Where Temple's bound loses for ¹A₁ and ³B₂ in He₂H³⁺ (isosceles triangle with apex angle 45°, R = 1.25 bohr)

Two electrons move in the continuum around fixed nuclei: He(1) and He(2) are each a distance R from H, at an angle of 45°, where R = 1.25. In atomic units Ĥ = h₁ + h₂ + 1/r₁₂, with h = −∇²/2 − 2/r_He(1) − 1/r_H − 2/r_He(2). Energies omit the nuclear repulsion, 4/0.9567 + 2·2/1.25 ≈ 7.381. The point group is C2v, with He(1) at (0, 0.48, −0.23), H at (0, 0, 0.92) and He(2) at (0, −0.48, −0.23). In each of the sectors ¹A₁ (totally symmetric) and ³B₂ (transforming like y), the levels are E₀ ≤ E₁ ≤ …, with each multiplet counted once. How is a trial function's residual spread over kinetic energy, and what does weighting it gain?

Bounds are rounded outwards (lower ones and ρ down, upper ones up), and gaps and percentages come from the printed numbers. Gaps, w and w·m are rounded up, and shares of ‖r‖² down.

Certified lower bounds on the levels of h include −5.361 (1a₁), −3.375 (1b₂), −2.841 (2a₁), −1.971 (3a₁), −1.496 (2b₂) and −1.357 (3b₂). Their sums bound the levels of Ĥ, as the repulsion is positive. Bazley's projection, 1/r₁₂ ≥ (Q r₁₂ Q)⁻¹ with Q spanned by the pairs of 38 orbitals, restores part of it:

sector | some low configurations without repulsion | Bazley's E₀ ≥ | Bazley's E₁ ≥
¹A₁ | (1a₁)² −10.722, 1a₁ 2a₁ −8.202, 1a₁ 3a₁ −7.332 | −9.535 | −7.373
³B₂ | 1a₁ 1b₂ −8.736, 1a₁ 2b₂ −6.857, 1a₁ 3b₂ −6.718 | −7.942 | −6.390

For a normalized ψ of K symmetrized correlated Gaussians, λ = ⟨Ĥ⟩ is an upper bound and r = (Ĥ − λ)ψ is the residual. If λ < ρ ≤ E₁, then (Ĥ − E₀)(Ĥ − ρ) ≥ 0, which gives Temple's E₀ ≥ λ − ‖r‖²/(ρ − λ). Even with half its kinetic energy, h is certified to stay above −7.5. So with T the electrons' kinetic energy and any s > 0, Ĥ + c ≥ (T + s)/2 for c = 15 + s/2. Dividing the product by Ĥ + c discounts the residual's short wavelengths, and gives the weighted bound E₀ ≥ λ − μ(ρ + c)/(ρ − λ) for a certified μ ≥ 2⟨r|(T + s)⁻¹|r⟩. Both norms are rounded up far enough to cover the rounding of λ.

Both norms come from m(t) = ⟨r|exp(−tT)|r⟩, in which kinetic energies above about 1/t are damped: ‖r‖² = m(0), and μ must be at least 2∫exp(−st)m(t)dt over t > 0. That integrand is convex, so trapezoids overestimate it, and any μ ≥ Σ w·m will do. The weight w is exp(−st) times the lengths of the intervals beside t, with 2/s for the unbounded one. Each sector's first table has m for several bases, and that sum for the largest, all rounded up. Its second compares some smaller bases' gaps with their error, estimated by the height δ of their λ above the best one.

¹A₁ has ρ = −7.373, s = 2 and c = 16:

t | m, K = 16 | m, K = 64 | m, K = 256 | w | w·m
0 | 2.09 | 0.449 | 0.0860 | 1.00×10⁻⁶ | 8.60×10⁻⁸
1×10⁻⁶ | not computed | not computed | 0.00554 | 5.00×10⁻⁶ | 2.77×10⁻⁸
5×10⁻⁶ | not computed | not computed | 0.00155 | 1.90×10⁻⁵ | 2.95×10⁻⁸
2×10⁻⁵ | not computed | 0.0522 | 0.000531 | 9.50×10⁻⁵ | 5.05×10⁻⁸
0.0001 | not computed | 0.0206 | 0.000194 | 0.000480 | 9.32×10⁻⁸
0.0005 | 0.301 | 0.00592 | 7.20×10⁻⁵ | 0.00190 | 1.37×10⁻⁷
0.002 | 0.161 | 0.00189 | 2.91×10⁻⁵ | 0.00947 | 2.76×10⁻⁷
0.01 | 0.0491 | 0.000503 | 8.55×10⁻⁶ | 0.0471 | 4.03×10⁻⁷
0.05 | 0.00856 | 8.72×10⁻⁵ | 1.47×10⁻⁶ | 0.172 | 2.53×10⁻⁷
0.2 | 0.00144 | 1.02×10⁻⁵ | 1.82×10⁻⁷ | 0.637 | 1.16×10⁻⁷
1 | 0.000199 | 7.59×10⁻⁷ | 1.02×10⁻⁸ | 0.244 | 2.49×10⁻⁹

The sum is at most 1.48×10⁻⁶. With μ = 1.48×10⁻⁶ and λ = −9.46302015 the gap is 1.48×10⁻⁶·8.627/2.09002015 ≤ 0.00000611, against Temple's 0.0860/2.09002015 ≤ 0.0412. So E₀ ∈ [−9.46302626, −9.46302015].

K | λ | δ | ‖r‖² | μ | Temple gap/δ | weighted gap/δ
4 | −9.417 | 0.0460 | 6.87 | 0.104 | 73 | 9.5
8 | −9.450 | 0.0130 | 4.57 | 0.0296 | 169 | 9.5
16 | −9.4600 | 0.00302 | 2.09 | 0.00791 | 332 | 11
32 | −9.46266 | 0.000360 | 1.06 | 0.000994 | 1409 | 11
64 | −9.462985 | 3.52×10⁻⁵ | 0.449 | 9.86×10⁻⁵ | 6103 | 12

³B₂ has ρ = −6.39, s = 5 and c = 17.5:

t | m, K = 16 | m, K = 64 | m, K = 256 | w | w·m
0 | 2.29 | 0.538 | 0.0874 | 1.00×10⁻⁶ | 8.74×10⁻⁸
1×10⁻⁶ | not computed | not computed | 0.00753 | 5.00×10⁻⁶ | 3.77×10⁻⁸
5×10⁻⁶ | not computed | not computed | 0.00242 | 1.90×10⁻⁵ | 4.60×10⁻⁸
2×10⁻⁵ | not computed | 0.0668 | 0.000908 | 9.50×10⁻⁵ | 8.63×10⁻⁸
0.0001 | 0.856 | 0.0194 | 0.000323 | 0.000480 | 1.56×10⁻⁷
0.0005 | 0.454 | 0.00622 | 0.000131 | 0.00190 | 2.49×10⁻⁷
0.002 | 0.224 | 0.00243 | 5.87×10⁻⁵ | 0.00941 | 5.53×10⁻⁷
0.01 | 0.0455 | 0.000722 | 1.81×10⁻⁵ | 0.0457 | 8.28×10⁻⁷
0.05 | 0.00677 | 0.000125 | 2.76×10⁻⁶ | 0.148 | 4.09×10⁻⁷
0.2 | 0.00103 | 1.62×10⁻⁵ | 3.32×10⁻⁷ | 0.203 | 6.74×10⁻⁸

The sum is at most 2.52×10⁻⁶. With μ = 2.52×10⁻⁶ and λ = −7.9241706 the gap is 2.52×10⁻⁶·11.11/1.5341706 ≤ 0.0000183, against Temple's 0.0874/1.5341706 ≤ 0.0570. So E₀ ∈ [−7.9241889, −7.9241706].

K | λ | δ | ‖r‖² | μ | Temple gap/δ | weighted gap/δ
4 | −7.871 | 0.0532 | 7.26 | 0.0856 | 92 | 12
8 | −7.910 | 0.0142 | 3.98 | 0.0274 | 184 | 14
16 | −7.9210 | 0.00317 | 2.29 | 0.00691 | 472 | 16
32 | −7.92375 | 0.000421 | 1.25 | 0.000949 | 1936 | 16
64 | −7.924124 | 4.66×10⁻⁵ | 0.538 | 0.000117 | 7526 | 18

At most 2.72 m(t) of ‖r‖² can lie at kinetic energies T < 1/t, so the rest lies higher. That share is shown for the largest basis, using a lower bound on its ‖r‖². The table also gives the factors by which the error and the two norms fall as K grows, and the enclosure's width relative to the ionization energy (the ion's ground energy, from a separate trial function, less this level's upper bound: −5.359 + 9.463 = 4.104 for ¹A₁, −5.359 + 7.924 = 2.565 for ³B₂).

sector | share of ‖r‖² | K | δ falls by | μ by | ‖r‖² by | width | seconds for the largest basis
¹A₁ | 1 − 2.72·0.00554/0.0858 ≥ 82% at T > 1000000 | 16 → 64 | 86 | 80 | 4.7 | 0.00015% | 50
³B₂ | 1 − 2.72·0.00753/0.0872 ≥ 76% at T > 1000000 | 16 → 64 | 68 | 59 | 4.3 | 0.00071% | 50